Testing a local energy with a kink for a quartic-plus-sextic potential on the line

(a) A particle on the line has H = −d²/dx² + V with V = x⁶/4 − x⁴/4 (ħ²/2m = 1). E₀ is its lowest energy. It is claimed that ξ = exp(|x|/4 − 17x²/50 − 13|x|³/150) has Hξ/ξ ≥ C = 247/400 for x ≠ 0, and hence that E₀ ≥ C. Check the argument and its conclusion.
(b) As in (a), with ξ = exp(|x|/2 − x²/2 − |x|³/30) and C = 3/4.

Bounds are rounded outwards (lower ones down, upper ones up). Gaps and percentages come from the rounded numbers as printed.

(a) The ground state has no node, so work among even states. By symmetry all formulas are written for x > 0.

With W = −ξ′/ξ = 13x²/50 + 17x/25 − 1/4 and U = V + W′ − W²,
  W′ = 13x/25 + 17/25 and W² = 169x⁴/2500 + 221x³/625 + 831x²/2500 − 17x/50 + 1/16
  U = x⁶/4 − 397x⁴/1250 − 221x³/625 − 831x²/2500 + 43x/50 + 247/400
  U − 247/400 = x(x − 6/5)²(x³/4 + 3x²/5 + 953x/1250 + 43/72) + 3361x³/225000 + 577x²/187500 ≥ 0
so the premise is right. But W jumps from 1/4 to −1/4 at the origin, which adds −(1/2)δ(x) to U. The argument proves only H + (1/2)δ(x) ≥ 247/400.

For real W(x), integrating ‖ψ′ + Wψ‖² by parts gives H = A†A + U, with A = d/dx + W and U = V + W′ − W² (W(0) = 0 leaves no boundary term). As A†A ≥ 0, E₀ ≥ inf U, and a number lies under U if the difference can be written with no negative term. With W = kx³ + bx² + ax, U = (1/4 − k²)x⁶ − 2bkx⁵ − (2ak + b² + 1/4)x⁴ − 2abx³ + (3k − a²)x² + 2bx + a, and inf U is largest near a = 0.732, b = −0.268 and k = 0.419. For W = 2x³/5 − 9x²/40 + 7x/10,
  W′ = 6x²/5 − 9x/20 + 7/10 and W² = 4x⁶/25 − 9x⁵/50 + 977x⁴/1600 − 63x³/200 + 49x²/100
  U = 9x⁶/100 + 9x⁵/50 − 1377x⁴/1600 + 63x³/200 + 71x²/100 − 9x/20 + 7/10
  U − 5/8 = (x − 4/3)²[(x − 1/3)²(9x²/100 + 12x/25 + 243/640) + 217x²/10240 + 191x/19200] + 87x⁴/10240 + x³/1920 ≥ 0
so E₀ ≥ 5/8 = 0.625. That exceeds C, so the conclusion happens to be true.

Upper bound. The mean energy of any trial state is at least E₀. The state ψ = e^(−ax²/2) has ⟨xⁿ⁺²⟩/⟨xⁿ⟩ = (n + 1)/(2a), and kinetic energy a/2. So ⟨H⟩ = a/2 + 15/(32a³) − 3/(16a²), which has a minimum near a = 1.18, and a = 4/3 gives E₀ ≤ 2/3 + 405/2048 − 27/256 = 4663/6144 < 0.7590.

A more flexible state does better. Take ψ = (1 + 4x²/5)φ with φ = e^(−x²), so that ψ′/φ = −8x³/5 − 2x/5. Averaging over the normalized φ², ⟨xⁿ⁺²⟩/⟨xⁿ⟩ = (n + 1)/4, so ⟨x²⟩ = 1/4, ⟨x⁴⟩ = 3/16, ⟨x⁶⟩ = 15/64, ⟨x⁸⟩ = 105/256 and ⟨x¹⁰⟩ = 945/1024. Then
  norm = ⟨16x⁴/25 + 8x²/5 + 1⟩ = 3/25 + 2/5 + 1 = 38/25
  kinetic = ⟨64x⁶/25 + 32x⁴/25 + 4x²/25⟩ = 3/5 + 6/25 + 1/25 = 22/25
  potential = ⟨4x¹⁰/25 + 6x⁸/25 − 3x⁶/20 − x⁴/4⟩ = 189/1280 + 63/640 − 9/256 − 3/64 = 21/128
and E₀ ≤ (22/25 + 21/128)/(38/25) = 3341/4864 < 0.6869.

So 0.6250 ≤ E₀ ≤ 0.6869, a gap of 8.7% of the zero-point energy (0.709). Numerically (uncertified) E₀ ≈ 0.67199. On the same scale the lower bound misses it by 6.6%, and the upper bounds 0.7590 and 0.6869 by 12% and 2.1%. C = 0.6175 lies below the numerical E₀ by 7.7% of that scale.

(b) With W = −ξ′/ξ = x²/10 + x − 1/2 and U = V + W′ − W²,
  W′ = x/5 + 1 and W² = x⁴/100 + x³/5 + 9x²/10 − x + 1/4
  U = x⁶/4 − 13x⁴/50 − x³/5 − 9x²/10 + 6x/5 + 3/4
  U − 3/4 = x⁶/4 − 13x⁴/50 − x³/5 − 9x²/10 + 6x/5 = x(x − 6/5)²(x³/4 + 3x²/5 + 41x/50 + 4933/10000) + (4107/10000)x(x − 202/185)² ≥ 0
so the premise is right. But W jumps from 1/2 to −1/2 at the origin, which adds −δ(x) to U. The argument proves only H + δ(x) ≥ 3/4.

The state ψ = e^(−ax²/2) has ⟨xⁿ⁺²⟩/⟨xⁿ⟩ = (n + 1)/(2a), and kinetic energy a/2. So ⟨H⟩ = a/2 + 15/(32a³) − 3/(16a²), which has a minimum near a = 1.18, and a = 5/4 gives E₀ ≤ 5/8 + 6/25 − 3/25 = 149/200 = 0.745. That is less than C, so the conclusion is false.

A valid lower bound. With W = kx³ + bx² + ax, U = (1/4 − k²)x⁶ − 2bkx⁵ − (2ak + b² + 1/4)x⁴ − 2abx³ + (3k − a²)x² + 2bx + a, and inf U is largest near a = 0.732, b = −0.268 and k = 0.419. For W = 2x³/5 − 9x²/40 + 7x/10,
  W′ = 6x²/5 − 9x/20 + 7/10 and W² = 4x⁶/25 − 9x⁵/50 + 977x⁴/1600 − 63x³/200 + 49x²/100
  U = 9x⁶/100 + 9x⁵/50 − 1377x⁴/1600 + 63x³/200 + 71x²/100 − 9x/20 + 7/10
  U − 5/8 = (x − 4/3)²[(x − 1/3)²(9x²/100 + 12x/25 + 243/640) + 217x²/10240 + 191x/19200] + 87x⁴/10240 + x³/1920 ≥ 0
so E₀ ≥ 5/8 = 0.625.

So 0.6250 ≤ E₀ ≤ 0.7450, a gap of 17% of the zero-point energy (0.709). Numerically (uncertified) E₀ ≈ 0.67199. On the same scale the lower bound misses it by 6.6%, and the upper by 10%. C = 0.75 lies above the numerical E₀ by 11% of that scale.